Rydberg blockade on an 18-site patch of the triangular lattice, at detuning Δ = 6

18 atoms sit on a triangular grid of spacing 1 (dots are empty):
   .   .   .   1   2   .
 .   .   3   .   4   .
   .   5   6   7   8   9
10  11  12  13  14   .
   .  15   .  16   .   .
 .  17  18   .   .   .
A radius of 1.3 blockades 29 pairs. No such pair may be doubly excited. In units of half the Rabi frequency, H = −Σ σˣᵢ − Δk on the allowed configurations, where k counts excited atoms and Δ = 6. Bound the lowest energy E₀.

Bounds, including those on Hψ/ψ, ⟨k⟩ and the cliques' levels, are rounded outwards (lower ones down, upper ones up). Widths come from the printed bounds.

Keeping the blockade only inside the cliques {1,2,4}, {3,5,6}, {7}, {8,9}, {10,11}, {12}, {13,14,16}, {15,17,18} enlarges the space, which can only lower the energy. Each clique is then a superatom whose drive grows as √size, with lowest level −(6 + √(36 + 4×3))/2 > −6.465, −(6 + √(36 + 4×2))/2 > −6.317 and −(6 + √(36 + 4×1))/2 > −6.163, so E₀ ≥ −4×6.465 − 2×6.317 − 2×6.163 = −50.82.

Off-diagonal elements are ≤ 0, so E₀ ≥ min Hψ/ψ for any ψ > 0 (Barta). The N(k) configurations with k excitations leave at most F(k) atoms free to be excited. Take ψ = 2.7ᵏ. Then Hψ/ψ (last column) is lowest for an excited set that leaves the most free:
k | N | such a set | its free atoms | F | −k/2.7 − 6k − 2.7F ≥
0 | 1 | {} | {1…18} | 18 | −48.6
1 | 18 | {9} | {1…7,10…18} | 16 | −49.58
2 | 124 | {9,10} | {1…7,12…18} | 14 | −50.55
3 | 422 | {1,9,10} | {3,5,6,7,12…18} | 11 | −48.82
4 | 762 | {1,3,9,10} | {7,12…18} | 8 | −47.09
5 | 720 | {1,3,7,9,16} | {10,11,12,15,17,18} | 6 | −48.06
6 | 321 | {1,3,7,9,10,16} | {12,15,17,18} | 4 | −49.03
7 | 52 | {1,3,7,9,10,12,16} | {17,18} | 2 | −50
8 | 4 | {1,3,7,9,10,12,16,17} | {} | 0 | −50.97
So this ψ gives E₀ ≥ −50.97. From above, ψ = 10ᵏ weights the rows by N×100ᵏ, mostly k = 7 (11.4%) and k = 8 (87.9%). The unrounded weights give ⟨k⟩ ≥ 7.871, so E₀ ≤ −(6 + 2/10)⟨k⟩ ≤ −48.80.

Now let ψ be any function of k. Barta gives E₀ ≥ −50.54 if every ratio r(k) = ψ(k+1)/ψ(k) has F(k)r(k) ≤ 50.54 − 6k − k/r(k−1). Rounding each down:
  r(0) = 50.54/18 → 2.807
  r(1) = (50.54 − 6 − 1/2.807)/16 → 2.761
  r(2) = (50.54 − 12 − 2/2.761)/14 → 2.701
  r(3) = (50.54 − 18 − 3/2.701)/11 → 2.857
  r(4) = (50.54 − 24 − 4/2.857)/8 → 3.142
  r(5) = (50.54 − 30 − 5/3.142)/6 → 3.158
  r(6) = (50.54 − 36 − 6/3.158)/4 → 3.16
  r(7) = (50.54 − 42 − 7/3.16)/2 → 3.162
and finally 50.54 − 48 − 8/3.162 ≈ 0.010 ≥ 0. This is a tridiagonal eigenproblem with squared off-diagonals (k+1)F(k) = 18, 32, 42, 44, 40, 36, 28, 16. Rayleigh's upper bound replaces F(k) by its mean (k+1)N(k+1)/N(k), giving 18, 2²×124/18 ≈ 27.6, 3²×422/124 ≈ 30.6, 4²×762/422 ≈ 28.9, 5²×720/762 ≈ 23.6, 6²×321/720 ≈ 16.1, 7²×52/321 ≈ 7.94, 8²×4/52 ≈ 4.92.

Or each excited atom brings its own factor:
atoms | neighbours | factor | true occupation ≈
9, 10 | 9: {8} | 5.86 | 0.97
1, 2, 17, 18 | 1: {2,4} | 3.16 | 0.48
3, 16 | 3: {5,6} | 5.72 | 0.97
4, 15 | 4: {1,2,7,8} | 0.3 | <0.0001
5, 14 | 5: {3,6,11,12} | 0.3 | <0.0001
8, 11 | 8: {4,7,9,14} | 0.31 | <0.0001
6, 13 | 6: {3,5,7,12,13} | 0.3 | <0.0001
7, 12 | 7: {4,6,8,13,14} | 5.72 | 0.97
Of the 2424 configurations, none is worse than the first of these three:
  {4,6,9,11,14} excited, {17,18} free: −30 − 3/0.3 − 1/5.86 − 1/0.31 − 2×3.16 ≥ −49.717
  {1,5,8,10,13,15} excited, none free: −36 − 1/3.16 − 3/0.3 − 1/0.31 − 1/5.86 ≥ −49.713
  {3,7,9,10,12,16} excited, {1,2,17,18} free: −36 − 4/5.72 − 2/5.86 − 4×3.16 ≥ −49.681
So E₀ ≥ −49.717, against −50.97 with one factor.

Barta's and Rayleigh's bounds, each optimized separately, with parameters counted after symmetry and widths relative to the 1.607725 that driving provably gains below −48:
  ψ(k), from the two tridiagonal eigenvalues (8 parameters): [−50.5331, −48.8024], 108%
  a factor per excited atom (8 parameters, 0.1 s): [−49.6735, −49.6077], 4.1%
  × a function of k (15 parameters): [−49.6153, −49.6077], 0.47%
  × a factor per free atom (20 parameters, 0.5 s): [−49.607822, −49.607725], 0.0060%
  × pair factors at distance 2 in the blockade graph (35 parameters, 1 s): [−49.607766, −49.607725], 0.0026%
  eigenvector (all 2424 configurations): [−49.607726, −49.607725]

Eigenvectors also give E₀ ≥ −47.6727 at Δ = 5.75 and −51.5475 at 6.25. By concavity in Δ, the ground state's ⟨k⟩ lies between 4(49.607725 − 47.6727) = 7.7401 and 4(51.5475 − 49.607725) = 7.7591. So a measurement finds one of the 4 maximum independent sets with probability ≥ ⟨k⟩ − 7 ≥ 0.7401 (numerically 0.78).